A one-dimensional cluster A₂B with contact forces

The real line holds two bosons A of mass 2 and one particle B of mass 9. H = Σpᵢ²/2mᵢ + Σgᵢⱼδ(xᵢ − xⱼ) over three pairs (ħ = 1), where g(AA) = −2 and g(AB) = −1. Is A₂B stable, and where is the bottom E of its spectrum?

Decimal bounds, including those on the margin of stability, are rounded outwards (lower ones down, upper ones up). Percentages come from the printed bounds.

A pair of reduced mass μ has the cusp exp(−κ|x|), with κ = −μg: κ(AA) = 2 × 1 = 2 and κ(AB) = 1 × 18/11 = 18/11. So A₂ is bound at −½ × 2 × 2 = −2 and AB is bound at −½ × 18/11 × 1 = −9/11.

Hall–Post: the internal kinetic energy is the sum of the pairs' relative ones with weights (mᵢ + mⱼ)/13, and each weight divides that pair's energy. That gives E ≥ −2/(4/13) − 2 × (9/11)/(11/13) = −2041/242 ≥ −8.4339.

Barta: E is at least the least Hψ/ψ of any positive ψ. The product ψ of the three cusps cancels every δ, and decays in each gap at the rate a = Σκ of the pairs spanning it. With vᵢ = −∂ᵢ ln ψ/mᵢ, the two orderings up to reflection have
ordering | a | v | Hψ/ψ = −Σ½mv² | probability
AAB | 40/11, 36/11 | −20/11, 2/11, 4/11 | −400/121 − 4/121 − 72/121 = −476/121 | 20/29
ABA | 40/11, 40/11 | −20/11, 0, 20/11 | −400/121 − 400/121 = −800/121 | 9/29
The least value, in ABA, proves E ≥ −800/121 ≥ −6.6116. The probabilities go as 1/Πa, halved for ABA with no separate mirror image, and averaging gives E ≤ −1520/319 ≤ −4.7648.

The v need not be a gradient. Squaring ∂ᵢ + mᵢvᵢ proves E ≥ −max Σ½mv² whenever the separation speeds of two neighbours, before and after their exchange, add up to at least −2g: 4 for AA and 2 for AB. The optimum rounds to this, with v reversed and negated in mirror images.
ordering | v | Σ½mv²
AAB | −2, 0, 0.44 | 4.8712
ABA | −1.56, 0, 1.56 | 4.8672
In AAB, for instance, AA has 2 × 2 = 4 and AB has 0.44 + 1.56 = 2 with ABA. Hence E ≥ −4.8712.

For an upper bound, let the rate in a gap depend freely on the two groups that it separates: a = 3.6 for A–AB and 3.6 for B–A₂.
ordering | probability | v | Σ½mv² | contacts Σga
AAB | 0.6667 | −1.8, 0, 0.4 | 3.960 | −7.2 − 3.6 = −10.8
ABA | 0.3333 | −1.8, 0, 1.8 | 6.480 | −3.6 − 3.6 = −7.2
The unrounded entries give E ≤ −4.8000, and sums of 3, 8 and 24 such functions, with identical particles told apart and then symmetrized, give −4.8097, −4.8299 and −4.8322 (0.72 s).

Against E ≤ −4.8322, relative gaps are 75% for Hall–Post, 37% for Barta and 0.78% for the unrounded v, whose bound is −4.8697 (6 ms). Uncertified, the optimum's multipliers (and the trial state) give probability 0.610 (0.639) to AAB and 0.390 (0.361) to ABA, while ⟨δ⟩ is 2.44 (2.41) for AA and 2.43 (2.42) for AB.

Thresholds are −2 for B + A₂ and −9/11 for A + AB. So A₂B is stable, by at least 2.8322 and at most 2.8697, against B + A₂.